Eleven strictly correlated electrons in a dome-shaped dot with a power-law core

In the continuous plane, eleven electrons have a density ρ that is the sum of a part ∝ (1 + r²/4)⁻⁵, holding 2, and a part ∝ (1 − r²/100)² for r < 10, holding 9. Pairs at distance d repel with w = 1/√(d² + 0.25). V is the least mean repulsion of any plan, a joint distribution of the 11 positions with density ρ.

Bounds on V are rounded outwards (lower ones down, upper ones up), and percentages come from the printed numbers unless stated otherwise.

A first bound uses only ∫r²ρ = 2·(4/3) + 9·25 = 683/3. As Σ_{i<j} d² = 11Σ|r_i|² − |Σr_i|², the mean d² of the 55 pairs is at most (1/5)·(683/3) ≈ 45.5, and since w is falling and convex in d², V is at least 55 times w at that d²: V ≥ 8.1.

Upper bounds. The mean number N(r) within r is 1, 2, … at r = 0.766, 1.33, 2.07, 2.85, 3.56, 4.22, 4.87, 5.54, 6.28, 7.21. Cut ρ into 2200 thin annuli of equal weight, deal them into 200 equally likely configurations, optimize each one's angles and rotate it at random. Placing electrons at N(r) = t, 1 + t, 2 + t, … for 0 < t < 1 gives V ≤ 11.2658, the zigzag t, 2 − t, 2 + t, 4 − t, 4 + t, … gives 11.2099, and annealing the deal gives 11.2007 (7 s).

Lower bounds. Suppose w ≥ g = u(r) + u(r′) + Σ_{l≤L} K_l(r, r′) cos lθ at all radii and mutual angles θ, where each kernel K_l is positive semidefinite. Summed over all pairs and self-pairs, its term is a sum of squared multipole moments, which average at least those of ρ (zero for l > 0). So V ≥ 10∫ρu + ½∬ρρK₀ − ½Σ∫ρK_l(r, r). A semidefinite program finds g in 20 radial splines, and interval arithmetic checks it everywhere, lowering it slightly where needed. Gaps to the best plan are relative to its repulsion:
L | unknowns | V ≥ | gap | time | g at r = r′ = 3.9
0 | 210 | 8.7564 | 22% | 4 s | 0.128
1 | 420 | 10.5551 | 5.8% | 9 s | 0.179 + 0.070 cos θ
2 | 630 | 11.0226 | 1.6% | 10 s | 0.207 + 0.109 cos θ + 0.030 cos 2θ
3 | 840 | 11.1542 | 0.42% | 12 s | 0.224 + 0.134 cos θ + 0.048 cos 2θ + 0.013 cos 3θ
4 | 1050 | 11.1872 | 0.12% | 14 s | 0.232 + 0.147 cos θ + 0.058 cos 2θ + 0.020 cos 3θ + 0.005 cos 4θ
6 | 1470 | 11.1900 | 0.096% | 21 s | 0.234 + 0.150 cos θ + 0.060 cos 2θ + 0.022 cos 3θ + 0.006 cos 4θ + 0.001 cos 5θ
8 | 1890 | 11.1903 | 0.093% | 30 s | 0.234 + 0.149 cos θ + 0.060 cos 2θ + 0.022 cos 3θ + 0.006 cos 4θ + 0.001 cos 5θ
Terms of g under 0.0005 in size are left out.

So 11.1903 ≤ V ≤ 11.2007. What follows is uncertified. In the best plan, multipole fluctuations account for 2% of the unrounded gap (l = 0), 9% (l = 1), 14% (l = 2), 3% (l = 3), 3% (l = 4), 4% (l = 5) and 4% (l = 6). The rest is any other l, w − g on the plan's pairs, and discretization.

The bound's derivative approximates the Kantorovich potential v = δV/δρ; a trap −v would balance the repulsion. The last three columns are averages over the best plan, for an electron at r and for the count within r:
r | N(r) | ρ | v − v(8.5) | outward force | distance to nearest neighbour | count's variance
0.3 | 0.19 | 0.66 | 2.46 | 0.28 | 1.5 | 0.16
0.56 | 0.61 | 0.52 | 2.37 | 0.45 | 1.5 | 0.24
1.1 | 1.63 | 0.25 | 2.09 | 0.54 | 1.5 | 0.23
1.9 | 2.79 | 0.11 | 1.69 | 0.46 | 2.0 | 0.20
2.8 | 3.93 | 0.076 | 1.32 | 0.36 | 2.5 | 0.63
3.5 | 4.91 | 0.067 | 1.08 | 0.32 | 3.0 | 0.22
4.2 | 5.97 | 0.058 | 0.864 | 0.29 | 3.5 | 0.75
5 | 7.20 | 0.048 | 0.648 | 0.25 | 3.9 | 0.29
5.7 | 8.23 | 0.039 | 0.483 | 0.22 | 4.2 | 0.30
6.5 | 9.27 | 0.029 | 0.317 | 0.19 | 4.5 | 0.29
7.7 | 10.39 | 0.014 | 0.112 | 0.15 | 5.1 | 0.41
8.5 | 10.81 | 0.0066 | 0 | 0.13 | 5.7 | 0.15

How closely the rounded series for g follow w at r = r′ = 3.9 (rounded and not yet lowered, they can slightly exceed it):
θ | w | L = 1 | L = 2 | L = 4 | L = 8
15° | 0.882 | 0.247 | 0.338 | 0.441 | 0.449
30° | 0.481 | 0.240 | 0.316 | 0.386 | 0.389
45° | 0.330 | 0.228 | 0.284 | 0.317 | 0.317
60° | 0.254 | 0.214 | 0.247 | 0.254 | 0.254
75° | 0.209 | 0.197 | 0.209 | 0.208 | 0.209
90° | 0.181 | 0.179 | 0.177 | 0.179 | 0.180
105° | 0.161 | 0.161 | 0.153 | 0.160 | 0.161
120° | 0.148 | 0.144 | 0.138 | 0.147 | 0.148
150° | 0.132 | 0.118 | 0.128 | 0.131 | 0.133
180° | 0.128 | 0.109 | 0.128 | 0.128 | 0.128

Each program's dual is a relaxed pair distribution. In any plan 11 + 2⟨Σ_{i<j} cos lθ⟩ is a mean square, but these distributions need to keep it nonnegative only for l ≤ L:
l | L = 1 | L = 2 | L = 4 | L = 8 | plan
1 | 0.1 | 0.2 | 0.3 | 0.3 | 0.5
2 | −89 | 0.8 | 0.9 | 1.0 | 0.5
3 | 37 | −73 | 3 | 3 | 2.2
4 | 95 | 47 | 7 | 9 | 11
5 | −27 | 13 | −20 | 1.5 | 4
6 | −49 | 66 | 55 | 30 | 31

Some of the plan's configurations, as radii and angles from the outermost, with their repulsion before rounding:
6.9 at 0°, 6.1 at 63°, 6.0 at 191°, 5.4 at 133°, 4.8 at 305°, 4.7 at 246°, 2.4 at 9°, 2.4 at 92°, 1.8 at 182°, 1.4 at 279°, 0.22 at 75°: repulsion 11.3
6.8 at 0°, 6.5 at 63°, 6.3 at 200°, 5.5 at 141°, 4.5 at 308°, 4.4 at 252°, 2.8 at 96°, 2.3 at 15°, 1.9 at 186°, 1.1 at 284°, 0.38 at 92°: repulsion 11.2
7.7 at 0°, 7.5 at 80°, 5.6 at 272°, 5.4 at 162°, 4.2 at 217°, 3.5 at 326°, 3.2 at 108°, 3.2 at 37°, 1.3 at 270°, 1.2 at 168°, 0.50 at 34°: repulsion 11.2
8.4 at 0°, 7.2 at 89°, 6.0 at 268°, 4.8 at 157°, 4.3 at 212°, 3.7 at 325°, 3.5 at 34°, 2.7 at 102°, 1.7 at 266°, 0.86 at 169°, 0.61 at 14°: repulsion 11.1
8.7 at 0°, 7.8 at 99°, 5.4 at 278°, 4.9 at 168°, 4.1 at 222°, 3.8 at 44°, 3.5 at 336°, 3.0 at 111°, 1.3 at 277°, 0.89 at 172°, 0.72 at 33°: repulsion 11.1